Heisenberg square-lattice fragment of seven spins with a uniform cavity mode

With Pauli matrices X, Y, Z, and no cut-off on the quanta, whose energy is the unit,
H = h + a†a + gV(a + a†), g = 0.3,
h = 0.5(X₁ + X₂ + X₃ + X₄ + X₅ + X₆ + X₇) + 0.25(X₁X₂ + Y₁Y₂ + Z₁Z₂ + X₂X₃ + Y₂Y₃ + Z₂Z₃ + X₃X₄ + Y₃Y₄ + Z₃Z₄ + X₃X₆ + Y₃Y₆ + Z₃Z₆ + X₃X₇ + Y₃Y₇ + Z₃Z₇ + X₄X₅ + Y₄Y₅ + Z₄Z₅ + X₅X₆ + Y₅Y₆ + Z₅Z₆),
V = Z₁ + Z₂ + Z₃ + Z₄ + Z₅ + Z₆ + Z₇.
Enclose the lowest energy E.

Bounds are rounded outwards (lower ones down, upper ones up). Gaps come from the printed numbers.

h has the lowest level −3.760. With |A|² = A†A, dropping |a + gV|² leaves h − 0.09V² ≥ −4.156, where
V² = 7 + 2(Z₁Z₂ + Z₁Z₃ + Z₁Z₄ + Z₁Z₅ + Z₁Z₆ + Z₁Z₇ + Z₂Z₃ + Z₂Z₄ + Z₂Z₅ + Z₂Z₆ + Z₂Z₇ + Z₃Z₄ + Z₃Z₅ + Z₃Z₆ + Z₃Z₇ + Z₄Z₅ + Z₄Z₆ + Z₄Z₇ + Z₅Z₆ + Z₅Z₇ + Z₆Z₇).
The bound ignores the commutators
C = [h, V] = −i(Y₁ + Y₂ + Y₃ + Y₄ + Y₅ + Y₆ + Y₇),
D = [V, C] = −2(X₁ + X₂ + X₃ + X₄ + X₅ + X₆ + X₇),
C†C = 7 + 2(Y₁Y₂ + Y₁Y₃ + Y₁Y₄ + Y₁Y₅ + Y₁Y₆ + Y₁Y₇ + Y₂Y₃ + Y₂Y₄ + Y₂Y₅ + Y₂Y₆ + Y₂Y₇ + Y₃Y₄ + Y₃Y₅ + Y₃Y₆ + Y₃Y₇ + Y₄Y₅ + Y₄Y₆ + Y₄Y₇ + Y₅Y₆ + Y₅Y₇ + Y₆Y₇).

Eigenstates have ⟨[H, Va]⟩ = ⟨(C − V)a − gV²⟩ = 0. Adding cg times this and its adjoint turns the square into |a + g(1 − c)V − gcC|², and leaves h − g²[(1 + c²)V² − c(1 − c)D + c²C†C]. Its lowest level, a lower bound on E for any c, is at least −4.125 at c = 0.05, −4.105 at 0.1, −4.098 at 0.15, −4.102 at 0.2 and −4.118 at 0.25 (near the best of eleven values tried, 80 ms in all). For c = 0.15 the operator is
h − 0.092025V² + 0.011475D − 0.002025C†C = −0.65835 + 0.47705(X₁ + X₂ + X₃ + X₄ + X₅ + X₆ + X₇) + 0.25(X₁X₂ + X₂X₃ + X₃X₄ + X₃X₆ + X₃X₇ + X₄X₅ + X₅X₆) + 0.24595(Y₁Y₂ + Y₂Y₃ + Y₃Y₄ + Y₃Y₆ + Y₃Y₇ + Y₄Y₅ + Y₅Y₆) + 0.06595(Z₁Z₂ + Z₂Z₃ + Z₃Z₄ + Z₃Z₆ + Z₃Z₇ + Z₄Z₅ + Z₅Z₆) − 0.00405(Y₁Y₃ + Y₁Y₄ + Y₁Y₅ + Y₁Y₆ + Y₁Y₇ + Y₂Y₄ + Y₂Y₅ + Y₂Y₆ + Y₂Y₇ + Y₃Y₅ + Y₄Y₆ + Y₄Y₇ + Y₅Y₇ + Y₆Y₇) − 0.18405(Z₁Z₃ + Z₁Z₄ + Z₁Z₅ + Z₁Z₆ + Z₁Z₇ + Z₂Z₄ + Z₂Z₅ + Z₂Z₆ + Z₂Z₇ + Z₃Z₅ + Z₄Z₆ + Z₄Z₇ + Z₅Z₇ + Z₆Z₇).

The adiabatic bound works with the coordinate q = (a + a†)/2 instead. The zero-point energy of an oscillator of frequency κ gives a†a ≥ (1 − κ²)q² − (1 − κ)/2, and what is left can be minimized at each q. The lowest level of h + 0.6qV is concave in q, so it lies above its chords, and its slope is at most 4.2 in size. At q = 0, ±0.4, …, ±2.8 it is at least −3.761, −3.925, −4.366, −5.284, −6.313, −7.401, −8.921, −10.52. With κ = 0.15 the worst piece is −2.197 − 2.5725q + 0.9775q² − 0.425, at q ≈ 1.316, so E ≥ −4.315. A finer and wider grid gives −4.307 at κ = 0.15, and a coherent state at q = 1.2 gives E ≤ −3.843.

Ritz gives −3.897 with 1 quantum, −3.932 with 2, −3.9435 with 4 and −3.94571 with 8. From below, E ≥ x if every 128×128 pivot Fₙ = h + n − x − (n + 1)g²VFₙ₊₁⁻¹V is positive, where a completed square shows Fₙ ≥ n/2 for large n. With that and Ritz at 27 quanta, E is in [−3.9461016, −3.9461015] (0.7 s). Relative to the shift from h's level (≈ 0.186) the gaps are 113% (square), 82% (commutator) and 194% (adiabatic).

uncertified means | h | V² | D | C†C
lowest level at c = 0 | −2.92 | 13.74 | 8.07 | 1.72
at c = 0.15 | −2.83 | 14.73 | 7.70 | 1.74
Ritz state, with ⟨a†a⟩ ≈ 1.2 | −2.57 | 15.84 | 6.70 | 4.49

As g varies, with the lower bounds on the left:
g | square | commutator (c) | adiabatic (κ) | E | coherent state
0.075 | −3.778 | −3.774 (0.25) | −3.781 (0.96) | [−3.769, −3.768] | −3.760
0.15 | −3.832 | −3.815 (0.25) | −3.836 (0.85) | [−3.797, −3.796] | −3.760
0.225 | −3.930 | −3.893 (0.25) | −3.961 (0.6) | [−3.850, −3.849] | −3.760
0.3 | −4.156 | −4.098 (0.15) | −4.307 (0.15) | [−3.947, −3.946] | −3.843
0.45 | −8.534 | −8.527 (0.02) | −8.981 (0.05) | [−8.489, −8.488] | −8.480
0.6 | −16.093 | −16.089 (0.01) | −16.564 (0) | [−16.066, −16.065] | −16.058